C₅²⁹⁺ as a twisted bow tie: a lower bound from the local energy, built term by term

An electron moves around these fixed nuclei, with positions (x, y, z) in bohr:
  1: charge 6 at (0, 0, 0)
  2: charge 6 at (0.112, 0, 0.244)
  3: charge 6 at (−0.112, 0, 0.244)
  4: charge 6 at (0, 0.112, −0.244)
  5: charge 6 at (0, −0.112, −0.244)
E is the ground-state energy. In atomic units, without the constant repulsion between the nuclei, H = −∇²/2 + V, where V is the sum over the nuclei of −(charge)/(distance from the nucleus). Write Δ for ∇².
A variational calculation with many Gaussians gives E ≈ −107.28 (computed). The task is to prove a lower bound without a basis set.

Terms that are alike share a coefficient, and are written as sums:
  Σ is over all the nuclei
  Σ_A is over nucleus 1
  Σ_B is over nuclei 2, 3, 4 and 5
  Σ_K is over the pairs (2, 3) and (4, 5), 0.22 apart
  Σ_L is over the pairs (1, 2), (1, 3), (1, 4) and (1, 5), 0.27 apart
Inside a sum, a is the electron's distance from the first nucleus and b from the second. So |∇a| = 1 and Δa = 2/a, and c = ∇a·∇b is the cosine of the angle between the directions to the two nuclei. Also r² = x² + y² + z².

The local energy of φ = exp(−S) is
  W = Hφ/φ = V + ΔS/2 − |∇S|²/2.
For any state ψ, integration by parts gives ⟨ψ|H − W|ψ⟩ = ∫|∇ψ − ψ∇φ/φ|²/2 ≥ 0, so E ≥ inf W (Barta's inequality). Here S must be finite inside the region. It may have cusps, but no kink across a surface, which would add a delta function to W. W is concave in the coefficients of S, so optimizing them is a convex problem with one constraint for each configuration, and only a few constraints are active. Adding a multiple of f to S changes W at the rate Δf/2 − ∇S·∇f. It can raise the best bound by at most its coefficient times the sum of these rates, weighted by the active constraints' Lagrange multipliers. Limits are for ε → 0⁺. Where W diverges, the constraint is that its leading coefficient is not negative, and the rates are those of that coefficient. The rates use the printed coefficients. Multipliers and optimized values are only computed. The multipliers add up to 1, apart from those where W diverges, and negligible ones are left out. “Proved” means that W ≥ the bound was verified for all configurations by interval arithmetic on boxes, with 1/r as a coordinate far away, and with each pole bounded through its coefficient. Proved bounds are rounded down, and the gaps and their percentages come from the bounds and E as printed.

Start with S = α Σ_A(a) + β Σ_B(a), a product of orbitals on all the nuclei. W's poles at the nuclei must not be negative, so α ≥ 6 and β ≥ 6. But far away all the ∇a are parallel, so |∇S|² tends to at least 900, and the best bound is only −450. S needs each cusp only near its own nucleus.

Each new term comes from a scan of simple ones, with additive constants sized from the variational calculation. Every candidate in turn is added, with all the coefficients roughly optimized, and one is picked by how close its bound comes to the computed E, with a penalty for a long formula. The other candidates shown are sampled afterwards, favouring those that gain, but leaving out any that beat it or nearly tie. Pairs of the candidates shown are tried too, though some may be skipped. A pair is kept only if it looks clearly better than those tried that include the term picked and have no tiny coefficient. The search also tries dropping a term that it added earlier, or changing any additive constant in it. These tries are reported only when they are adopted.

Round 1. About 110 candidates are tried for a term γf, including these:
  f = Σ_L((a − b)³), Δf = Σ_L(−6a²/b + 30a + 6b²/a − 30b − 12ac + 12bc).
  f = Σ_K(ln(0.01 + ab)), Δf = Σ_K(2a/(b(0.01 + ab)) + 2b/(a(0.01 + ab)) + 2c/(0.01 + ab) − a²/(0.01 + ab)² − b²/(0.01 + ab)² − 2abc/(0.01 + ab)²).
  f = ln(2 Σ_A(exp(−6a)) + Σ_B(exp(−6a))).
  f = Σ_K((a − b)⁴), Δf = Σ_K(8(a − b)³/a − 8(a − b)³/b + 24(1 − c)(a − b)²).
  f = Σ_K(ln(0.03 + ab)), Δf = Σ_K(2a/(b(0.03 + ab)) + 2b/(a(0.03 + ab)) + 2c/(0.03 + ab) − a²/(0.03 + ab)² − b²/(0.03 + ab)² − 2abc/(0.03 + ab)²).
  f = Σ_A(ln(0.1 + a²)), Δf = Σ_A(6/(0.1 + a²) − 4a²/(0.1 + a²)²).
With all the coefficients optimized again:
  f | best γ | bound
  Σ_L((a − b)³) | no gain (meaning under about 1% of what is left to gain)
  Σ_K(ln(0.01 + ab)) | 1.1 | −151.5
  ln(2 Σ_A(exp(−6a)) + Σ_B(exp(−6a))) | −1.6 | −109.3
  Σ_K((a − b)⁴) | −96 | −244.4
  Σ_K(ln(0.03 + ab)) | 1.6 | −164.2
  Σ_A(ln(0.1 + a²)) | no gain
Keep ln(2 Σ_A(exp(−6a)) + Σ_B(exp(−6a))), so that S = α Σ_A(a) + β Σ_B(a) + γ ln(2 Σ_A(exp(−6a)) + Σ_B(exp(−6a))).
With γ = −1.63, β = 0.86 and α = −0.81, E ≥ −109.32 is proved, which leaves a gap of 2.0 to the computed E.
At the optimum, the active constraints are:
  (1) (0.09, 0, −0.03), 0.095 from nucleus 1: multiplier 0.46
  (2) (0.096, 0, −0.156), 0.17 from nuclei 4 and 5: multiplier 0.33
  (3) (0.144, 0, 0.314), 0.077 from nucleus 2: multiplier 0.21

Round 2. About 100 candidates are tried for a term δf, including these:
  f = Σ_B(a²/(0.2 + a)), Δf = Σ_B(6/(0.2 + a) − 6a/(0.2 + a)² + 2a²/(0.2 + a)³).
  f = Σ_K(1/(a + b)), Δf = Σ_K(−2/(a(a + b)²) − 2/(b(a + b)²) + 4(1 + c)/(a + b)³).
  f = Σ_B(√(0.1 + a²)), Δf = Σ_B(3/√(0.1 + a²) − a²/((0.1 + a²)√(0.1 + a²))).
  f = Σ_A(1/(0.1 + a²)), Δf = Σ_A(8a²/(0.1 + a²)³ − 6/(0.1 + a²)²).
  f = Σ_B(√(0.03 + a²)), Δf = Σ_B(3/√(0.03 + a²) − a²/((0.03 + a²)√(0.03 + a²))).
With all the coefficients optimized again:
  f | rates at (1), (2), (3) | weighted sum | best δ | bound
  Σ_B(a²/(0.2 + a)) | 5.99, 5.32, −17.6 | 0.82 | 0.88 | −108.62
  Σ_K(1/(a + b)) | 18, 2.3, 120 | 34 | 0.011 | −108.96
  Σ_B(√(0.1 + a²)) | 6.1, 4.7, −16 | 1.0 | 0.50 | −108.95
  Σ_A(1/(0.1 + a²)) | −110, −9.0, 150 | −22 | −0.0056 | −109.20
  Σ_B(√(0.03 + a²)) | 6.3, 5.7, −18 | 1.0 | 0.90 | −108.39
Keep Σ_B(√(0.03 + a²)), so that S = α Σ_A(a) + β Σ_B(a) + γ ln(2 Σ_A(exp(−6a)) + Σ_B(exp(−6a))) + δ Σ_B(√(0.03 + a²)).
With δ = 0.9, γ = −1.71, β = 0.152 and α = −1.22, E ≥ −108.42 is proved, which leaves a gap of 1.1.
At the optimum, the active constraints are:
  (1) (0.096, 0, −0.033), 0.10 from nucleus 1: multiplier 0.44
  (2) (0.04, 0, −0.14), 0.15 from nucleus 1: multiplier 0.31
  (3) (0.16, 0, 0.38), 0.14 from nucleus 2: multiplier 0.23
  (4) (0.122, 0, 0.256), 0.016 from nucleus 2: multiplier 0.02

Round 3. About 90 candidates are tried for a term ηf, including these:
  f = Σ_A(1/(0.03 + a²)), Δf = Σ_A(8a²/(0.03 + a²)³ − 6/(0.03 + a²)²).
  f = Σ_K(ln(0.01 + ab)).
  f = Σ_L(b/(0.5 + a)), Δf = Σ_L(2/(b(0.5 + a)) − 2b/(a(0.5 + a)²) − 2c/(0.5 + a)² + 2b/(0.5 + a)³).
  f = 1/(0.1 + r²), Δf = 8r²/(0.1 + r²)³ − 6/(0.1 + r²)².
With all the coefficients optimized again:
  f | rates at (1), (2), (3), (4) | weighted sum | best η | bound
  Σ_A(1/(0.03 + a²)) | −320, −180, 260, 490 | −130 | −0.00056 | −108.34
  Σ_K(ln(0.01 + ab)) | −0.13, 39, −94, 760 | 5.6 | no gain
  Σ_L(b/(0.5 + a)) | 1.4, 14, −16, 56 | 2.4 | 0.084 | −108.27
  1/(0.1 + r²) | −97, −97, 130, 150 | −40 | −0.0057 | −108.22
Keep 1/(0.1 + r²), so that S = α Σ_A(a) + β Σ_B(a) + γ ln(2 Σ_A(exp(−6a)) + Σ_B(exp(−6a))) + δ Σ_B(√(0.03 + a²)) + η/(0.1 + r²).
With η = −0.006, δ = 1, γ = −1.732, β = 0.072 and α = −1.424, E ≥ −108.25 is proved, which leaves a gap of 0.97.
At the optimum, the active constraints are:
  (1) (0, 0.086, 0.141), 0.17 from nuclei 1, 2 and 3: multiplier 0.799
  (2) (0, 0.17, −0.39), 0.16 from nucleus 4: multiplier 0.2
  (3) (0.117, 0, 0.249), 0.0071 from nucleus 2: multiplier 0.001
  (4) (ε, 0, 0), on nucleus 1: εW → α − 4.29γ − 6 (to three digits), multiplier 1
  (5) (0.112 + ε, 0, 0.244), on nucleus 2: εW → β − 3.42γ − 6 (to three digits), multiplier 0.8

Round 4. About 80 candidates are tried for a term ζf, including these:
  f = z²/(0.03 + r²), Δf = 2/(0.03 + r²) − 14z²/(0.03 + r²)² + 8r²z²/(0.03 + r²)³.
  f = Σ_L(1/(a + b)), Δf = Σ_L(−2/(a(a + b)²) − 2/(b(a + b)²) + 4(1 + c)/(a + b)³).
  f = Σ_K((a − b)⁴).
  f = z²/(0.1 + r²), Δf = 2/(0.1 + r²) − 14z²/(0.1 + r²)² + 8r²z²/(0.1 + r²)³.
  f = Σ_K(ln(0.01 + (a − b)²)), Δf = Σ_K(4(a − b)/(a(0.01 + (a − b)²)) − 4(a − b)/(b(0.01 + (a − b)²)) + 4(1 − c)/(0.01 + (a − b)²) + 8(a − b)²(c − 1)/(0.01 + (a − b)²)²).
  f = ln(0.01 + r²), Δf = 6/(0.01 + r²) − 4r²/(0.01 + r²)².
  f = ln(0.5 Σ_A(exp(−6a)) + Σ_B(exp(−6a))).
With all the coefficients optimized again:
  f | rates at (1), (2), (3), (4), (5) | weighted sum | best ζ | bound
  z²/(0.03 + r²) | −15, −11, −19, 0, 0 | −14 | −0.0025 | −108.19
  Σ_L(1/(a + b)) | 14, 140, −1300, −55, −14 | −28 | no gain
  Σ_K((a − b)⁴) | 0.0026, 0.052, −5.7, 0, −0.045 | −0.029 | −1.2 | −108.20
  z²/(0.1 + r²) | −2.9, −14, −15, 0, 0 | −5.1 | −0.0079 | −108.19
  Σ_K(ln(0.01 + (a − b)²)) | 160, −7.5, −990, 0, −7.4 | 120 | 0.0020 | −108.09
  ln(0.01 + r²) | −1.1, −48, −52, 0, 0 | −11 | −0.0027 | −108.19
  ln(0.5 Σ_A(exp(−6a)) + Σ_B(exp(−6a))) | −4.1, 41, −530, −2.3, −4.1 | −1.2 | −0.016 | −108.20
Keep Σ_K(ln(0.01 + (a − b)²)), so that S = α Σ_A(a) + β Σ_B(a) + γ ln(2 Σ_A(exp(−6a)) + Σ_B(exp(−6a))) + δ Σ_B(√(0.03 + a²)) + η/(0.1 + r²) + ζ Σ_K(ln(0.01 + (a − b)²)).
With ζ = 0.002, η = −0.007, δ = 1, γ = −1.74, β = 0.06 and α = −1.458, E ≥ −108.12 is proved, which leaves a gap of 0.84.
At the optimum, the active constraints are:
  (1) (0.023, 0.161, 0.163), 0.20 from nucleus 2: multiplier 0.5
  (2) (0.074, 0.074, 0), 0.10 from nucleus 1: multiplier 0.48
  (3) (0, 0.12, −0.252), 0.011 from nucleus 4: multiplier 0.02
  (4) (ε, 0, 0), on nucleus 1: εW → α − 4.29γ − 6 (to three digits), multiplier 0.65

Round 5. About 60 candidates are tried for a term κf, including these:
  f = ln(Σ(1/(0.1 + a)²)), for which, with m for the sum, ∇m = Σ((−2/(0.1 + a)³)∇a), Δm = Σ(6/(0.1 + a)⁴ − 4/(a(0.1 + a)³)) and Δf = Δm/m − |∇m|²/m².
  f = Σ_L(ln(a + b)), Δf = Σ_L(2/(a(a + b)) + 2/(b(a + b)) − 2(1 + c)/(a + b)²).
  f = Σ_K(1/(a² + b²)), Δf = Σ_K(−12/(a² + b²)² + 8a²/(a² + b²)³ + 8b²/(a² + b²)³ + 16abc/(a² + b²)³).
  f = Σ_K(ln(0.01 + ab)).
  f = Σ_A(ln(0.01 + a²)), Δf = Σ_A(6/(0.01 + a²) − 4a²/(0.01 + a²)²).
With all the coefficients optimized again:
  f | rates at (1), (2), (3), (4) | weighted sum | best κ | bound
  ln(Σ(1/(0.1 + a)²)) | 27, 16, −1000, −15 | −8.6 | −0.021 | −107.95
  Σ_L(ln(a + b)) | −56, −0.84, 150, 15 | −16 | −0.0081 | −108.01
  Σ_K(1/(a² + b²)) | 580, 280, 840, 0 | 440 | 0.00022 | −108.01
  Σ_K(ln(0.01 + ab)) | −33.5, −2.96, 1270, 0 | 7.2 | 0.023 | −107.97
  Σ_A(ln(0.01 + a²)) | −35, 19, −52, 0 | −9.4 | −0.0049 | −108.07
Keep ln(Σ(1/(0.1 + a)²)), so that S = α Σ_A(a) + β Σ_B(a) + γ ln(2 Σ_A(exp(−6a)) + Σ_B(exp(−6a))) + δ Σ_B(√(0.03 + a²)) + η/(0.1 + r²) + ζ Σ_K(ln(0.01 + (a − b)²)) + κ ln(Σ(1/(0.1 + a)²)).
With κ = −0.02, ζ = 0.004, η = −0.014, δ = 1.2, γ = −1.715, β = −0.1 and α = −1.62, E ≥ −107.97 is proved, which leaves a gap of 0.69.

In all, S = −1.62 Σ_A(a) − 0.1 Σ_B(a) − 1.715 ln(2 Σ_A(exp(−6a)) + Σ_B(exp(−6a))) + 1.2 Σ_B(√(0.03 + a²)) − 0.014/(0.1 + r²) + 0.004 Σ_K(ln(0.01 + (a − b)²)) − 0.02 ln(Σ(1/(0.1 + a)²))
gives E ≥ −107.97. The gap is 0.64% of the binding energy, −E.